Handy–Bessis bounds for the double well 0.5 cosh 2x − 6 cosh x

A particle on the whole line has H = ½p² + V, with V = 0.5 cosh 2x − 6 cosh x and ħ = m = 1. Bound the lowest level, E₀.

Bounds, including derived ones, are rounded outwards (lower ones down, upper ones up). Widths and widening factors come from the printed numbers.

In z = eˣ the potential is 0.25z² − 3z − 3z⁻¹ + 0.25z⁻², and a prime is d/dx = z d/dz. The lowest state has no node, so μₜ = ∫zᵗψ dx are the moments of a positive measure. For a test function h, (H − E)h = R with
  R = −0.5h″ + (0.25z² − 3z − 3z⁻¹ + 0.25z⁻² − E)h.
At E = E₀, ∫Rψ dx = 0. Taking h = zᵗ for any integer t gives
  0.25μₜ₊₂ − 3μₜ₊₁ − [0.5t² + E]μₜ − 3μₜ₋₁ + 0.25μₜ₋₂ = 0
With μ₀ = 1 and μ₋ₜ = μₜ, in terms of E and μ₁,
  μ₂ = 2E + 12μ₁
  μ₃ = 12 + 24E + 145μ₁ + 4Eμ₁
  μ₄ = 143 + 304E + 8E² + 1848μ₁ + 96Eμ₁
  μ₅ = 1932 + 4152E + 192E² + 24929μ₁ + 1804Eμ₁ + 16E²μ₁
  μ₆ = 27904 + 60410E + 3776E² + 32E³ + 360012μ₁ + 32160Eμ₁ + 576E²μ₁

Their Hankel matrix must be positive, also when weighted by z. Where that fails, some h has R > 0, which the integral above forbids at E₀. At E = −8.3,
  h = z⁵ − 100z⁴ + 3600z³ − 55000z² + 343000z − 520000 + 343000z⁻¹ − 55000z⁻² + 3600z⁻³ − 100z⁻⁴ + z⁻⁵
  h″ = 25z⁵ − 1600z⁴ + 32400z³ − 220000z² + 343000z + 343000z⁻¹ − 220000z⁻² + 32400z⁻³ − 1600z⁻⁴ + 25z⁻⁵
  R = 0.25z⁷ − 28z⁶ + 1195.8z⁵ − 24583z⁴ + 264730.25z³ − 1516325z² + 4487050z − 6401500 + 4487050z⁻¹ − 1516325z⁻² + 264730.25z⁻³ − 24583z⁻⁴ + 1195.8z⁻⁵ − 28z⁻⁶ + 0.25z⁻⁷
R is positive for z > 0, with minimum 5300 at z ≈ 0.188 and 5.33. As h > 0 too, the local energy E + R/h exceeds E, and E₀ > −8.3 (Barta).
At E = −7.86,
  h = z⁸ − 100z⁷ + 4200z⁶ − 95600z⁵ + 1268000z⁴ − 9700000z³ + 39020000z² − 67600000z + 82400000 − 67600000z⁻¹ + 39020000z⁻² − 9700000z⁻³ + 1268000z⁻⁴ − 95600z⁻⁵ + 4200z⁻⁶ − 100z⁻⁷ + z⁻⁸
  h″ = 64z⁸ − 4900z⁷ + 151200z⁶ − 2390000z⁵ + 20288000z⁴ − 87300000z³ + 156080000z² − 67600000z − 67600000z⁻¹ + 156080000z⁻² − 87300000z⁻³ + 20288000z⁻⁴ − 2390000z⁻⁵ + 151200z⁻⁶ − 4900z⁻⁷ + 64z⁻⁸
  R = 0.25z¹⁰ − 28z⁹ + 1325.86z⁸ − 34839z⁷ + 561512.25z⁶ − 5798041z⁵ + 38965330z⁴ − 170379900z³ + 481474200z² − 881121000z + 1072774000 − 881121000z⁻¹ + 481474200z⁻² − 170379900z⁻³ + 38965330z⁻⁴ − 5798041z⁻⁵ + 561512.25z⁻⁶ − 34839z⁻⁷ + 1325.86z⁻⁸ − 28z⁻⁹ + 0.25z⁻¹⁰
R is positive for z > 0, with minimum 1.1×10⁵ at z ≈ 1.00. Also h > 0, so E₀ > −7.86.
At E = −7.2,
  h = z⁷ − 80z⁶ + 2500z⁵ − 37000z⁴ + 230000z³ + 110000z² − 6400000z + 12400000 − 6400000z⁻¹ + 110000z⁻² + 230000z⁻³ − 37000z⁻⁴ + 2500z⁻⁵ − 80z⁻⁶ + z⁻⁷
  h″ = 49z⁷ − 2880z⁶ + 62500z⁵ − 592000z⁴ + 2070000z³ + 440000z² − 6400000z − 6400000z⁻¹ + 440000z⁻² + 2070000z⁻³ − 592000z⁻⁴ + 62500z⁻⁵ − 2880z⁻⁶ + 49z⁻⁷
  R = 0.25z⁹ − 23z⁸ + 847.7z⁷ − 15889z⁶ + 155490.25z⁵ − 640420z⁴ − 1197375z³ + 22172750z² − 81952500z + 127735000 − 81952500z⁻¹ + 22172750z⁻² − 1197375z⁻³ − 640420z⁻⁴ + 155490.25z⁻⁵ − 15889z⁻⁶ + 847.7z⁻⁷ − 23z⁻⁸ + 0.25z⁻⁹
R is positive for z > 0, with minimum 96000 at z ≈ 0.370 and 2.70. Here h changes sign at z ≈ 0.0852, 0.803, 1.24 and 11.7. Kept only where h < 0, so that hR < 0, the test function is a trial state of energy below E, so E₀ < −7.2.
The table has the best bounds found as more moments are used, each with an exactly checked h. Diagonalization guides the search for E. The interval's width is relative to the first excitation energy, E₁ − E₀ ≈ 0.0338.

moments | matrix size | E₀ | width | seconds
z⁻² to z² | 3 | ≥ −9.505 | — | 0.03
z⁻³ to z³ | 4 | ≥ −9.505 | — | 0.03
z⁻⁴ to z⁴ | 5 | ≥ −9.246 | — | 0.04
z⁻⁵ to z⁵ | 6 | [−8.518, −5.346] | 94 | 0.05
z⁻⁶ to z⁶ | 7 | [−8.518, −6.738] | 53 | 0.06
z⁻⁷ to z⁷ | 8 | [−8.142, −6.738] | 42 | 0.06
z⁻⁸ to z⁸ | 9 | [−8.121, −7.054] | 32 | 0.06
z⁻¹⁰ to z¹⁰ | 11 | [−7.812, −7.313] | 15 | 0.09
z⁻¹² to z¹² | 13 | [−7.711, −7.637] | 2.2 | 0.1
z⁻¹⁴ to z¹⁴ | 15 | [−7.710, −7.666] | 1.3 | 0.2
z⁻¹⁶ to z¹⁶ | 17 | [−7.700, −7.679] | 0.62 | 0.2

With moments from z⁻¹² to z¹²: leaving out the matrix weighted by z widens the interval to [−7.711, −7.470], by a factor of 3.3.

Let E* be the lowest level for V = 0.5 cosh 2x − 3 cosh x. With test functions h,
  R = −0.5h″ + (0.25z² − 1.5z − 1.5z⁻¹ + 0.25z⁻² − E)h
  0.25μₜ₊₂ − 1.5μₜ₊₁ − [0.5t² + E]μₜ − 1.5μₜ₋₁ + 0.25μₜ₋₂ = 0
  μ₂ = 2E + 6μ₁
  μ₃ = 6 + 12E + 37μ₁ + 4Eμ₁
  μ₄ = 35 + 88E + 8E² + 276μ₁ + 48Eμ₁
At E = −2.32,
  h = z⁷ − 70z⁶ + 2040z⁵ − 31600z⁴ + 276000z³ − 1290000z² + 2440000z + 688000 + 2440000z⁻¹ − 1290000z⁻² + 276000z⁻³ − 31600z⁻⁴ + 2040z⁻⁵ − 70z⁻⁶ + z⁻⁷
  h″ = 49z⁷ − 2520z⁶ + 51000z⁵ − 505600z⁴ + 2484000z³ − 5160000z² + 2440000z + 2440000z⁻¹ − 5160000z⁻² + 2484000z⁻³ − 505600z⁻⁴ + 51000z⁻⁵ − 2520z⁻⁶ + 49z⁻⁷
  R = 0.25z⁹ − 19z⁸ + 592.82z⁷ − 9863.9z⁶ + 95738.05z⁵ − 560089.5z⁴ + 1991230z³ − 4322700z² + 6022800z − 6368840 + 6022800z⁻¹ − 4322700z⁻² + 1991230z⁻³ − 560089.5z⁻⁴ + 95738.05z⁻⁵ − 9863.9z⁻⁶ + 592.82z⁻⁷ − 19z⁻⁸ + 0.25z⁻⁹
R is positive for z > 0, with minimum 4000 at z ≈ 0.469 and 2.13. Also h > 0, so E* > −2.32.
At E = −2.24,
  h = z⁶ − 50z⁵ + 1000z⁴ − 9860z³ + 47000z² − 68000z − 120000 − 68000z⁻¹ + 47000z⁻² − 9860z⁻³ + 1000z⁻⁴ − 50z⁻⁵ + z⁻⁶
  h″ = 36z⁶ − 1250z⁵ + 16000z⁴ − 88740z³ + 188000z² − 68000z − 68000z⁻¹ + 188000z⁻² − 88740z⁻³ + 16000z⁻⁴ − 1250z⁻⁵ + 36z⁻⁶
  R = 0.25z⁸ − 14z⁷ + 309.24z⁶ − 3453.5z⁵ + 20855.25z⁴ − 66728.9z³ + 98320z² − 28285z − 41300 − 28285z⁻¹ + 98320z⁻² − 66728.9z⁻³ + 20855.25z⁻⁴ − 3453.5z⁻⁵ + 309.24z⁻⁶ − 14z⁻⁷ + 0.25z⁻⁸
R is positive for z > 0, with minimum 710 at z ≈ 1.00. Here h changes sign at z ≈ 0.135 and 7.40, so E* < −2.24.
Moments from z⁻¹⁶ to z¹⁶ put E* in [−2.29733, −2.29685], and E* − E₀ in [5.3816, 5.4032].